Temple's bound by hand for the lowest Pᵉ level of charges −2, −1, +6 with masses 4, 1, ∞

Particles 1, 2 and 3 have charges −2, −1, +6 and masses 4, 1, ∞, and move in continuous space. With ħ = 1,
H = p₁²/8 + p₂²/2 − 12/r₁ − 6/r₂ + 2/r₁₂,
where r₁ and r₂ are measured from particle 3.
The Pᵉ sector has L = 1 and even parity. It has no s orbitals, so its continuum starts at E∞ = −72, the 2p energy of the pair (1, 3). Enclose its lowest level E₁ with a single exponential, relative to the binding energy B = E∞ − E₁.

Bounds are rounded outwards (lower ones down, upper ones up). Gaps and the final percentages come from the printed numbers.

The next level. Removing the positive term 2/r₁₂ lowers the first levels to −76.5 (2p2p), −74 (2p3p), −73.125 (2p4p) and −72.72 (2p5p). On 2p2p, 2p3p and 2p4p, r₁₂ has the matrix D ≈ [0.84107, −0.29303, −0.12233; −0.29303, 2.0868, −0.62583; −0.12233, −0.62583, 3.8353], and by Cauchy–Schwarz 1/r₁₂ is at least the operator that is D⁻¹ on them and 0 elsewhere (Bazley's projection). Adding 2D⁻¹ to their energies gives [−73.961, 0.400, 0.146; 0.400, −72.929, 0.188; 0.146, 0.188, −72.568], with eigenvalues −74.102, −72.930 and −72.426. 2p5p and the higher states stay put, so, rounding down, E₂ ≥ −72.93. With no level in between, (H − E₁)(H + 72.93) ≥ 0, which is Temple's E₁ ≥ ⟨H⟩ − σ²/(−72.93 − ⟨H⟩) for a state with ⟨H⟩ < −72.93 and variance σ².

An uncorrelated function. Take φ = A exp(−24r₁ − 2r₂), with wⱼ = xⱼ + iyⱼ, A = w₁z₂ − z₁w₂ and θᵢ the angle at particle i:
Hφ/φ = −74 − 2/r₂ + 2/r₁₂.
Here ⟨1/r₂⟩ = 1 and ⟨1/r₁₂⟩ ≈ 0.9932749, so ⟨H⟩ ≈ −74.000000 − 2.000000 + 1.986550 = −74.01345. Also ⟨1/r₁₂²⟩ ≈ 1.307884, ⟨1/r₂²⟩ = 4/3 and ⟨1/(r₂r₁₂)⟩ = 37452/28561. The covariances of 1/r₂ and 1/r₁₂ are
[0.33333, 0.31802; 0.31802, 0.32129].
Weighted by the coefficients in Hφ/φ, the diagonal gives 1.3333 + 1.2852 and the cross terms −2.5442, so σ² ≈ 0.0743. Subtracting 0.0743/1.08345 gives −74.0821 ≤ E₁ ≤ −74.01345.

A correlated function. Take φ = A exp(−24r₁ − 2r₂ + 0.05r₁₂):
Hφ/φ = −74.0015625 − 2/r₂ + 1.875/r₁₂ + 0.3 cos θ₁ + 0.1 cos θ₂.
Here ⟨1/r₂⟩ ≈ 0.9751601, ⟨1/r₁₂⟩ ≈ 0.9685969, ⟨cos θ₁⟩ ≈ 0.08279974 and ⟨cos θ₂⟩ ≈ 0.9935969, so ⟨H⟩ ≈ −74.0015625 − 1.9503202 + 1.8161192 + 0.0248399 + 0.0993597 = −74.0115639, which rounds up to −74.0115. The covariances of 1/r₂, 1/r₁₂, cos θ₁ and cos θ₂ are
[0.317161, 0.302933, 0.0252444, −0.00546854; 0.302933, 0.305660, −4.41689e-4, −0.00530027; 0.0252444, −4.41689e-4, 0.198956, −4.41689e-4; −0.00546854, −0.00530027, −4.41689e-4, 2.55522e-4].
Weighted by the coefficients in Hφ/φ, the diagonal gives 1.2686440 + 1.0745859 + 0.0179060 + 0.0000026 and the cross terms −2.3026144, so σ² ≈ 0.05852. Subtracting 0.05852/1.0815 gives −74.0657 ≤ E₁ ≤ −74.0115.

For scale, a separate calculation with 111 Hylleraas terms gives −74.0145835 ≤ E₁ ≤ −74.0145800, whose upper end gives B ≈ 2.01. These are several choices of exp(−αr₁ − βr₂ + γr₁₂), some tuned on a coarse grid:
choice | α, β, γ | E₁ ≤ | σ² | E₁ ≥ | gap/B
hydrogenic | 24, 3, 0 | −73.5439 | 2.78 | −78.08 | 2.3
tuned for ⟨H⟩ at γ = 0 | 24, 2, 0 | −74.01345 | 0.0743 | −74.0821 | 0.034
tuned for Temple at γ = 0 | 24, 2, 0 | −74.01345 | 0.0743 | −74.0821 | 0.034
tuned for ⟨H⟩ | 24, 2, 0 | −74.01345 | 0.0743 | −74.0821 | 0.034
tuned for Temple | 24, 2, 0.05 | −74.0115 | 0.05852 | −74.0657 | 0.027
exact cusps | 24, 3, 0.8 | −73.9243 | 4.528 | −78.48 | 2.3

One more term, ψ = (1 + t f) A exp(−24r₁ − 2r₂ + 0.05r₁₂), with t chosen for the lower bound:
f | t | E₁ ≤ | σ² | E₁ ≥ | gap/B
r₁₂² | −0.0068 | −74.0125 | 0.0546 | −74.0630 | 0.025
r₁r₂ cos θ₃ | 0.016 | −74.0116 | 0.0548 | −74.0623 | 0.025
r₂ | −0.05 | −74.01384 | 0.0544 | −74.0641 | 0.025
The table leaves out f = r₁₂, (r₁ − r₂)², r₁r₂, r₁, r₂² and (r₁₂ − r₂), each of which removes under 3% of the lower bound's error. For f = r₁r₂ cos θ₃, in Lehmann's form, E₁ ≥ −72.93 + ‖(H + 72.93)ψ‖²/⟨ψ|H + 72.93|ψ⟩ ≈ −72.93 − (1.2283 − 0.45589t + 14.313t²)/(1.0816 + 0.0058644t − 0.24771t²), which at t = 0.016 is at least −74.0623.

Measured from −74.0145800, that function's upper bound is 0.15% of B higher and its lower bound 2.4% lower, against 120% without repulsion. Bazley's small matrix itself gives E₁ ≥ −74.11, which is 4.7% lower.